Density-matrix bounds for SeH⁻ as its bond stretches, (6e, 6o)

The bond length is set to r = 1.3, 1.48, 1.8, 2.1, 2.5, 3 and 3.7 Å. At each point H is the Coulomb Hamiltonian of 6 electrons in the 6 natural orbitals of a ¹A₁ CASSCF/cc-pVDZ solution, with 15 inner orbitals (8 a₁, 1 a₂, 3 b₁, 3 b₂) kept full. This finite model is defined by its integrals in double precision, and its lower bounds say nothing about the continuum.

Orbitals at 1.48 Å (C2v labels; main atomic weights; outer means beyond the valence shells):
1 (b₁), 2 (b₂): Se 4pπ
3 (a₁): σ; Se 4p 54%, H 1s 42%
4 (a₁): σ*; Se 4p 44%, H 1s 42%
5 (a₁), 6 (a₂): outer Se dδ

E(r) is H's lowest singlet eigenvalue, in millihartree (mEh) from −2400.403 hartree. The correlation energy will mean its depth below the restricted Hartree–Fock solution of H that is reached from Φ, the closed-shell determinant of these orbitals with most weight in that state. How do the lower bounds hold up along this path, and do MP2 or coupled cluster fall below them?

Energy bounds are rounded outwards (lower ones down, upper ones up), and MP2, CCSD and CCSD(T) energies towards E. The bounds' gaps, and the percentages that follow, come from the printed numbers.

⟨H⟩ is linear in the one- and two-electron density matrices (the moments), so its minimum under conditions that every state obeys is a lower bound, here certified in interval arithmetic. The minimizing moments are called the optimum. With annihilators a, occupations n = a†a and their total N, ⟨B†B⟩ ≥ 0 for any linear combination B of monomials aa (D), a†a† (Q) or a†a (G). For aaa (T1) or a†aa (T2), the three-electron terms cancel in ⟨B†B + BB†⟩ ≥ 0. The moments are spin-invariant, and obey the sum rules ⟨X(N − 6)⟩ = ⟨XS_z⟩ = 0 for X = 1 or a†a.

Full CI gives the trial state Ψ (¹A₁), which is numerically exact, so the gaps below are the lower bounds' own slack.
r | natural occupations | weight of Φ | correlation energy | E ≤
1.3 Å | 1.98 1.98 1.98 0.02 0.01 0.01 | 0.98 | 37.6 | −21.577
1.48 Å | 1.99 1.99 1.97 0.03 0.01 0.01 | 0.97 | 39.9 | −39.994
1.8 Å | 1.99 1.99 1.93 0.07 0.01 0.01 | 0.95 | 47.6 | −21.303
2.1 Å | 1.99 1.99 1.87 0.13 0.01 0.01 | 0.92 | 58.2 | 7.478
2.5 Å | 1.99 1.99 1.75 0.25 0.01 0.01 | 0.86 | 76.2 | 38.075
3 Å | 1.99 1.99 1.54 0.46 0.01 0.01 | 0.76 | 104 | 59.879
3.7 Å | 1.99 1.99 1.26 0.74 0.01 0.01 | 0.62 | 142 | 70.740

Lower bounds, with each gap as a share of the correlation energy:
r | DQ | DQG | DQG+T1 | DQG+T1+T2
1.3 Å | −115.7 (250%) | −26.09 (12%) | −22.049 (1.3%) | −21.616 (0.10%)
1.48 Å | −132.1 (231%) | −43.47 (8.7%) | −40.414 (1.1%) | −40.035 (0.10%)
1.8 Å | −110.0 (186%) | −23.069 (3.7%) | −21.602 (0.63%) | −21.348 (0.095%)
2.1 Å | −76.2 (144%) | 6.278 (2.1%) | 7.085 (0.68%) | 7.434 (0.076%)
2.5 Å | −41.1 (104%) | 36.814 (1.7%) | 37.534 (0.71%) | 38.043 (0.042%)
3 Å | −17.7 (75%) | 58.228 (1.6%) | 59.199 (0.65%) | 59.857 (0.021%)
3.7 Å | −7.5 (55%) | 68.917 (1.3%) | 69.997 (0.52%) | 70.725 (0.011%)
mean seconds | 0.07 | 0.1 | 0.2 | 0.7

Next is the DQG optimum, uncertified. An eigenvalue is the least value of a condition's mean square over B with coefficients of norm 1 (– if above −10⁻⁵).
r | DQG gap | largest difference from Ψ's occupations | T1 eigenvalue | T2 eigenvalue | gap closed by T1
1.3 Å | 4.513 | 0.0031 | −0.0029 | −0.0057 | 90%
1.48 Å | 3.476 | 0.0026 | −0.0027 | −0.0056 | 88%
1.8 Å | 1.766 | 0.0012 | −0.0019 | −0.0035 | 83%
2.1 Å | 1.200 | 0.0010 | −0.0013 | −0.0023 | 67%
2.5 Å | 1.261 | 0.011 | −0.0021 | −0.0035 | 57%
3 Å | 1.651 | 0.015 | −0.0037 | −0.0061 | 59%
3.7 Å | 1.823 | 0.022 | −0.0044 | −0.0073 | 59%

At 1.3 Å, where the DQG gap is largest in mEh, Ψ has the leading weights |222000⟩ 0.975, |220200⟩ 0.0084, |112011⟩ 0.0043 (digits are occupations of that point's natural orbitals, in order). The DQG optimum violates T1, for example on orbitals 1 [Se 4pπ], 3 [σ], 4 [σ*] and 5 [outer Se dδ]. Take B₁ = a₅↑a₃↓a₁↑ and B₂ = a₄↑a₃↓a₁↑ (braces are anticommutators).
rounded mean of | Ψ | DQG
{B₁†, B₁} = n₁↑n₃↓n₅↑ + (1−n₁↑)(1−n₃↓)(1−n₅↑) = 1 − n₁↑ − n₃↓ − n₅↑ + n₁↑n₃↓ + n₁↑n₅↑ + n₃↓n₅↑ | 0.0024 | 0.0026
{B₂†, B₂} = n₁↑n₃↓n₄↑ + (1−n₁↑)(1−n₃↓)(1−n₄↑) | 0.0019 | −0.0004
{B₁†, B₂} = [n₁↑n₃↓ − (1−n₁↑)(1−n₃↓)]a†₅↑a₄↑ = −(1 − n₁↑ − n₃↓)a†₅↑a₄↑ | 0.0020 | 0.0028
The last column's −0.0004 for B₂ is already impossible, and the cross term makes it worse. For B = B₁ − B₂, ⟨B†B + BB†⟩ = 0.0026 − 0.0004 − 2×0.0028 = −0.0034, against 0.0003 in Ψ. Alone, this 2×2 block gives E ≥ −25.56, closing 12% of the gap.

That optimum also violates T2, for example on orbitals 1 [Se 4pπ], 4 [σ*] and 5 [outer Se dδ]. Take B₁ = a†₁↑a₅↑a₄↑ and B₂ = a†₄↓a₄↑a₁↓.
rounded mean of | Ψ | DQG
{B₁†, B₁} = (1−n₁↑)n₄↑n₅↑ + n₁↑(1−n₄↑)(1−n₅↑) = n₁↑ − n₁↑n₄↑ − n₁↑n₅↑ + n₄↑n₅↑ | 0.9790 | 0.9832
{B₂†, B₂} = n₁↓n₄↑(1−n₄↓) + (1−n₁↓)(1−n₄↑)n₄↓ | 0.0023 | −0.0001
{B₁†, B₂} = [n₄↑ + (1−n₄↑)]a†₄↓a†₅↑a₁↓a₁↑ = a†₄↓a†₅↑a₁↓a₁↑ | −0.0236 | −0.0318
The last column's −0.0001 for B₂ is already impossible, and the cross term makes it worse. For B = B₁ + 19B₂, ⟨B†B + BB†⟩ = 0.9832 − 361×0.0001 − 38×0.0318 = −0.2613, against 0.9125 in Ψ. Alone, this 2×2 block gives E ≥ −25.88, closing 4.7% of the gap.

At 1.48 Å, Ψ has the leading weights |222000⟩ 0.971, |220200⟩ 0.014, |112011⟩ 0.0044. The DQG optimum violates T1, for example on orbitals 1 [Se 4pπ], 3 [σ], 4 [σ*] and 5 [outer Se dδ]. Take B₁ = a₅↑a₃↓a₁↑ and B₂ = a₄↑a₃↓a₁↑.
rounded mean of | Ψ | DQG
{B₁†, B₁} = n₁↑n₃↓n₅↑ + (1−n₁↑)(1−n₃↓)(1−n₅↑) = 1 − n₁↑ − n₃↓ − n₅↑ + n₁↑n₃↓ + n₁↑n₅↑ + n₃↓n₅↑ | 0.0023 | 0.0023
{B₂†, B₂} = n₁↑n₃↓n₄↑ + (1−n₁↑)(1−n₃↓)(1−n₄↑) | 0.0013 | −0.0006
{B₁†, B₂} = [n₁↑n₃↓ − (1−n₁↑)(1−n₃↓)]a†₅↑a₄↑ = −(1 − n₁↑ − n₃↓)a†₅↑a₄↑ | −0.0016 | −0.0026
The last column's −0.0006 for B₂ is already impossible, and the cross term makes it worse. For B = B₁ + B₂, ⟨B†B + BB†⟩ = 0.0023 − 0.0006 − 2×0.0026 = −0.0035, against 0.0004 in Ψ. Alone, this 2×2 block gives E ≥ −43.14, closing 9.5% of the gap.

That optimum also violates T2, for example on orbitals 1, 2 [Se 4pπ], 3 [σ], 4 [σ*] and 6 [outer Se dδ]. Take B₁ = a†₁↓a₃↑a₂↓ and B₂ = a†₆↓a₄↓a₃↑.
rounded mean of | Ψ | DQG
{B₁†, B₁} = (1−n₁↓)n₂↓n₃↑ + n₁↓(1−n₂↓)(1−n₃↑) = n₁↓ − n₁↓n₂↓ − n₁↓n₃↑ + n₂↓n₃↑ | 0.0059 | 0.0040
{B₂†, B₂} = n₃↑n₄↓(1−n₆↓) + (1−n₃↑)(1−n₄↓)n₆↓ | 0.0026 | 0.0001
{B₁†, B₂} = −[n₃↑ + (1−n₃↑)]a†₂↓a†₆↓a₄↓a₁↓ = −a†₂↓a†₆↓a₄↓a₁↓ | 0.0016 | 0.0026
In the last column the cross term's size exceeds the Cauchy–Schwarz limit √(0.0040×0.0001) = 0.0006. For B = B₁ − 2B₂, ⟨B†B + BB†⟩ = 0.0040 + 4×0.0001 − 4×0.0026 = −0.0060, against 0.0099 in Ψ. Alone, this 2×2 block gives E ≥ −43.38, closing 2.6% of the gap.

At 3.7 Å, Ψ has the leading weights |222000⟩ 0.624, |220200⟩ 0.365, |112011⟩ 0.0031. The DQG optimum violates T2, for example on orbitals 3 [σ] and 4 [σ*]. Take B₁ = a†₄↓a₄↑a₃↑ and B₂ = a†₃↓a₄↑a₃↑.
rounded mean of | Ψ | DQG
{B₁†, B₁} = n₃↑n₄↑(1−n₄↓) + (1−n₃↑)(1−n₄↑)n₄↓ = n₄↓ + n₃↑n₄↑ − n₃↑n₄↓ − n₄↑n₄↓ | 0.000 | 0.007
{B₂†, B₂} = n₃↑(1−n₃↓)n₄↑ + (1−n₃↑)n₃↓(1−n₄↑) | 0.000 | 0.005
{B₁†, B₂} = −[n₃↑n₄↑ − (1−n₃↑)(1−n₄↑)]a†₃↓a₄↓ = (1 − n₃↑ − n₄↑)a†₃↓a₄↓ | 0.000 | 0.011
In the last column the cross term's size exceeds the Cauchy–Schwarz limit √(0.007×0.005) = 0.006. For B = B₁ − B₂, ⟨B†B + BB†⟩ = 0.007 + 0.005 − 2×0.011 = −0.010, against 0.000 in Ψ. Alone, this 2×2 block, the better of two tried, gives E ≥ 69.575, closing 36% of the gap.

MP2, CCSD (iterated from the CISD amplitudes) and CCSD(T) are floating-point values for the same H, on the restricted Hartree–Fock solution that Φ relaxes to. A value below a lower bound is marked with the first rung that shows it. A ? means that the printed bounds do not decide. Unmarked values lie above E.
r | HOMO–LUMO gap (hartree) | MP2 | CCSD | CCSD(T)
1.3 Å | 0.72 | −12.9 | −21.552 | −21.557
1.48 Å | 0.65 | −29.9 | −39.971 | −39.976
1.8 Å | 0.51 | −6.6 | −21.286 | −21.289
2.1 Å | 0.42 | 28.3 | 7.491 | 7.489
2.5 Å | 0.35 | 69.0 | 38.080 | 38.083
3 Å | 0.28 | 104.9 | 59.867 ? | 59.891
3.7 Å | 0.19 | 128.8 | 70.720 < DQG+T1+T2 | 70.795
CCSD is below this H's exact energy at 3.7 Å, by at least 70.725 − 70.720 = 0.005 mEh (0.0035% of the correlation energy).

One point's lower bound and another's upper bound enclose E(3.7 Å) − E(1.48 Å), which the trial energies put at 110.734.
conditions | at least | at most | width over that
DQG | 68.917 − (−39.994) = 108.911 | 70.740 − (−43.47) = 114.21 | 4.8%
DQG+T1 | 69.997 − (−39.994) = 109.991 | 70.740 − (−40.414) = 111.154 | 1.1%
DQG+T1+T2 | 70.725 − (−39.994) = 110.719 | 70.740 − (−40.035) = 110.775 | 0.051%
DQG proves that 1.48 Å is the lowest of these points in this orbital space, whereas DQ cannot rule out 1.3 Å, 1.8 Å, 2.1 Å or 2.5 Å.